TM gap above band 2 of a hexagonal photonic crystal of round rods, with plane group p6mm

Light in the plane of an infinite crystal obeys −∇²E = (2πν)² εE, for the field perpendicular to the plane, where ν is 1 over the vacuum wavelength. The cell is spanned by two unit vectors 120° apart. With centres in fractional coordinates, ε = 12 in discs of radius 0.11 centred at (1/3, 2/3) and (2/3, 1/3); and ε = 1 elsewhere. Bound max ν₂(k) and min ν₃(k) over the Brillouin zone.

Bounds, including that on |k|, are rounded outwards (lower ones down, upper ones up). So are the percentages that bound gap/midgap, which come from the printed bounds on ν.

Wave vectors are listed in the reciprocal basis, so exp(2πi G·r) is periodic for integers G = (h, j), and |G|² = (4/3)[h² + hj + j²]. The discs fill f = 2×π×0.11²/(√3/2) ≈ 0.08779 of the cell. So ε has mean 1.966 and Fourier coefficients 11 × f F S, where F = 2J₁(x)/x at x = 2π|G| × radius, and S is the mean of exp(−2πi G·r) over the centres. These are the first few, with each entry calculated from unrounded values:

G | G² | x | F | S | coefficient
(1, 0) | 4/3 | 0.80 | 0.922 | −0.5 | −0.445
(1, 1) | 4 | 1.38 | 0.779 | 1 | 0.753
(2, 0) | 16/3 | 1.60 | 0.714 | −0.5 | −0.345
(2, 1) | 28/3 | 2.11 | 0.537 | −0.5 | −0.259
(3, 0) | 12 | 2.39 | 0.436 | 1 | 0.421
(2, 2) | 16 | 2.76 | 0.305 | 1 | 0.294
(3, 1) | 52/3 | 2.88 | 0.266 | −0.5 | −0.129

Write [g] for a function's matrix in the kept plane waves. Ritz's method, with [ε], gives upper bounds. By Cauchy–Schwarz, multiplication by a positive g is at least the operator that is [1/g]⁻¹ on those waves and 0 on the rest. Apply that to g = c − ε, with a constant c > 12. The omitted waves then decouple and see ε = c. So replacing [ε] by c − [1/g]⁻¹ gives lower bounds, so long as each omitted wave has |k + G|² ≥ cν².

For example, at k = (1/2, 0) keep the two waves with |k + G|² = 1/3, the next having 1. The better standing wave puts 0.08779 + 0.04049 of its square in the discs, so its Ritz value is ν² ≈ (1/3)/(0.12828×12 + 0.87172×1), and ν₁ ≤ 0.372. For ν = 0.254, c ≈ 15.500, and the replacement's larger eigenvalue is c − 1/(0.12828×0.285714 + 0.87172×0.0689655) ≈ 5.1662, at most |k|²/ν² ≈ 5.1667. So ν₁ ≥ 0.254 there.

Symmetry and time reversal leave 1/12 of the zone, a triangle with corners Γ = (0, 0), M = (1/2, 0) and K = (1/3, 1/3). There |k| ≤ 0.667, so c = (least omitted |G| − 0.667)²/0.83², rounded down, serves up to ν = 0.83. Where a coarse search puts the edges:

waves | next G² | c | ν₂ at Γ | ν₃ at K | time
13 | 16/3 | 3.91 | ≤ 0.533, no lower bound | ≤ 0.641, no lower bound | 4 ms
43 | 52/3 | 17.7 | [0.459, 0.492] | [0.605, 0.636] | 11 ms
121 | 48 | 56.9 | [0.4842, 0.4888] | [0.6297, 0.6320] | 38 ms
349 | 388/3 | 166 | [0.48758, 0.48841] | [0.63128, 0.63170] | 0.4 s

With 349 waves, the symmetry points and corners have:

k | vacuum ν² | ν₂ | ν₃
Γ | 0, 4/3 (×6) | [0.487, 0.489] | [0.775, 0.776]
M | 1/3 (×2), 1 (×2) | [0.397, 0.399] | [0.671, 0.673]
K | 4/9 (×3) | [0.385, 0.387] | [0.631, 0.632]

The quadratic form is convex in k. So on a triangle, the top Ritz value in the centre's two lowest states is greatest at a corner, and bounds ν₂ from above. Five triangles give ν₂ ≤ 0.4928:

corners | its ν there
Γ, (1/8, 0), (1/12, 1/12) | 0.4928, 0.4841, 0.4832
(1/12, 1/12), (1/4, 0), (1/6, 1/6) | 0.4850, 0.4694, 0.4623
(1/8, 0), (1/4, 0), (1/12, 1/12) | 0.4841, 0.4698, 0.4833
(1/6, 1/6), M, K | 0.4778, 0.4150, 0.4170
(1/4, 0), M, (1/6, 1/6) | 0.4709, 0.4134, 0.4709

For ν₃, take the lower-bound form, replace it by its tangent in k at the centre, and add a large penalty, of rank two, on its own two lowest states there. The least eigenvalue is then at most ν₃², and concave in k, so it's least at a corner. Five triangles give ν₃ ≥ 0.5900, as the worst cell keeps the better bound that the same test gave on a larger cell, from which it was cut:

corners | its ν there | bound kept from a larger cell
Γ, (1/4, 0), (1/6, 1/6) | 0.7575, 0.7172, 0.6953 | –
(1/6, 1/6), (1/3, 1/12), K | 0.6901, 0.6726, 0.5877 | 0.5900 on (1/6, 1/6), M, K
(1/4, 0), M, (1/6, 1/6) | 0.7158, 0.6322, 0.6914 | –
(1/3, 1/12), (5/12, 1/6), K | 0.6631, 0.6477, 0.6053 | –
(1/3, 1/12), M, (5/12, 1/6) | 0.6721, 0.6655, 0.6438 | –

Now bisect the worst cell repeatedly, each half keeping its parent's bound if that is better.

triangles | max ν₂ ≤ | min ν₃ ≥ | gap/midgap ≥ | time
1 + 1 | 0.5589 | 0.5465 | not proved | 0.2 s
5 + 5 | 0.4928 | 0.5900 | 17.9% | 1.1 s
20 + 20 | 0.4885 | 0.6310 | 25.4% | 5.6 s
20 + 80 | 0.4885 | 0.6312 | 25.4% | 17 s

So 0.4885 < ν < 0.6312 has no TM mode. Conversely ν₂ ≥ 0.48758 at Γ and ν₃ ≤ 0.6317 at K, which encloses both edges and limits the ratio to 25.8%. Before rounding, the cutoff's uncertainty in those two levels makes up nearly all of the enclosures' combined width. Those two Ritz states hold 92% and 16% of their electric energy where ε = 12.

TE modes fill this gap: band 1 runs from 0 at Γ to above 0.58 at K and band 2 runs from below 0.551 at M to above 0.829 at Γ.

With 151 waves and other sizes:

radius | max ν₂ | min ν₃
0.095 | [0.524, 0.532] | [0.646, 0.649]
0.105 | [0.495, 0.502] | [0.635, 0.639]
0.115 | [0.471, 0.477] | [0.621, 0.625]
0.125 | [0.451, 0.456] | [0.603, 0.608]

Raising ε anywhere lowers every frequency, so 0.532 < ν < 0.603 stays free of TM modes even if each radius errs independently by up to 0.015.